An expectation value from energy bounds for a linear-plus-quadratic potential in three dimensions

(a) A particle in three dimensions has H = −∇² + V with V = 9r² + r/4 (ħ²/2m = 1). E₀ is its lowest energy with angular momentum ℓ = 3. Enclose ⟨r⟩₀, the average in the eigenstate of energy E₀.
(b) As in (a), with V = 9r² + r/2.
(c) As in (a), with V = 9r² + 9r.

Bounds are rounded outwards (lower ones down, upper ones up). Gaps and percentages come from the rounded numbers as printed.

(a) Writing ψ = r³Yf(r), with Y a spherical harmonic, makes f a radial function in 9 dimensions, with ∇²f = f″ + 8f′/r and weight r⁸.

If H + λO ≥ e, then E₀ + λ⟨O⟩₀ ≥ e. With an upper bound on E₀, each sign of λ bounds ⟨O⟩₀ from one side. Here O = r. The state f = e^(−a²r²/2) has ⟨rⁿ⁺²⟩/⟨rⁿ⟩ = (n + 9)/(2a²) and ⟨r⟩ = 128/(35√π·a), and kinetic energy 9a²/2. So ⟨H⟩ = 9a²/2 + 81/(2a²) + 32/(35√π·a), which has a minimum near a = 1.74, and a = 7/4 gives E₀ ≤ 441/32 + 648/49 + 128/(245√π) < 27.301. That decimal is used below.

For real W(r), integrating ‖f′ + Wf‖² by parts gives H = A†A + U, with A = d/dr + W and U = V + div W − W², where div W = W′ + 8W/r (it is enough to treat f that vanish near r = 0). As A†A ≥ 0, H ≥ inf U, and a number lies under U if the difference can be written with no negative term.

With λ = 6, V becomes 9r² + 25r/4. For W = 3r + 1/2,
  div W = 27 + 4/r and W² = 9r² + 3r + 1/4
  U = 13r/4 + 107/4 + 4/r
  r(U − 679/20) = 13r²/4 − 36r/5 + 4 = (13/4)(r − 72/65)² + 4/325 ≥ 0
so H + 6O ≥ 679/20 = 33.95. Hence ⟨O⟩₀ ≥ (679/20 − 27.301)/6 = 6649/6000 > 1.108.

With λ = −6, V becomes 9r² − 23r/4. For W = 13r/5,
  div W = 117/5 and W² = 169r²/25
  U = 56r²/25 − 23r/4 + 117/5
  U − 197/10 = 56r²/25 − 23r/4 + 37/10 = (56/25)(r − 575/448)² + 179/17920 ≥ 0
so H − 6O ≥ 197/10 = 19.7. Hence ⟨O⟩₀ ≤ (197/10 − 27.301)/(−6) = 7601/6000 < 1.267.

So 1.108 ≤ ⟨r⟩₀ ≤ 1.267, a gap of 56% of the observable's standard deviation (0.284). Numerically (uncertified) ⟨r⟩₀ ≈ 1.1879. On the same scale the lower bound misses it by 28%, and the upper by 28%.

(b) The state f = e^(−a²r²/2) has ⟨rⁿ⁺²⟩/⟨rⁿ⟩ = (n + 9)/(2a²) and ⟨r⟩ = 128/(35√π·a), and kinetic energy 9a²/2. So ⟨H⟩ = 9a²/2 + 81/(2a²) + 64/(35√π·a), which has a minimum near a = 1.74, and a = 7/4 gives E₀ ≤ 441/32 + 648/49 + 256/(245√π) < 27.596. That decimal is used below.

With λ = 6, V becomes 9r² + 13r/2. For W = 3r + 1/2,
  div W = 27 + 4/r and W² = 9r² + 3r + 1/4
  U = 7r/2 + 107/4 + 4/r
  r(U − 171/5) = 7r²/2 − 149r/20 + 4 = (7/2)(r − 149/140)² + 199/5600 ≥ 0
so H + 6O ≥ 171/5 = 34.2. Hence ⟨O⟩₀ ≥ (171/5 − 27.596)/6 = 1651/1500 > 1.100.

With λ = −6, V becomes 9r² − 11r/2. For W = 13r/5,
  div W = 117/5 and W² = 169r²/25
  U = 56r²/25 − 11r/2 + 117/5
  U − 20 = 56r²/25 − 11r/2 + 17/5 = (56/25)(r − 275/224)² + 107/4480 ≥ 0
so H − 6O ≥ 20. Hence ⟨O⟩₀ ≤ (20 − 27.596)/(−6) = 633/500 = 1.266.

So 1.100 ≤ ⟨r⟩₀ ≤ 1.266, a gap of 59% of the observable's standard deviation (0.283). Numerically (uncertified) ⟨r⟩₀ ≈ 1.1847. On the same scale the lower bound misses it by 30%, and the upper by 29%.

(c) The state f = e^(−a²r²/2) has ⟨rⁿ⁺²⟩/⟨rⁿ⟩ = (n + 9)/(2a²) and ⟨r⟩ = 128/(35√π·a), and kinetic energy 9a²/2. So ⟨H⟩ = 9a²/2 + 81/(2a²) + 1152/(35√π·a), which has a minimum near a = 1.90, and a = 15/8 gives E₀ ≤ 2025/128 + 288/25 + 3072/(175√π) < 37.25. That decimal is used below.

With λ = 9, V becomes 9r² + 18r. For W = 3r + 4/3,
  div W = 27 + 32/(3r) and W² = 9r² + 8r + 16/9
  U = 10r + 227/9 + 32/(3r)
  r(U − 275/6) = 10r² − 371r/18 + 32/3 = 10(r − 371/360)² + 599/12960 ≥ 0
so H + 9O ≥ 275/6 > 45.833. Hence ⟨O⟩₀ ≥ (275/6 − 37.25)/9 = 103/108 > 0.953.

With λ = −9, V becomes 9r². For W = 3r,
  div W = 27 and W² = 9r²
  U = 27
so H − 9O ≥ 27. Hence ⟨O⟩₀ ≤ (27 − 37.25)/(−9) = 41/36 < 1.139.

So 0.953 ≤ ⟨r⟩₀ ≤ 1.139, a gap of 70% of the observable's standard deviation (0.264). Numerically (uncertified) ⟨r⟩₀ ≈ 1.0876. On the same scale the lower bound misses it by 51%, and the upper by 19%.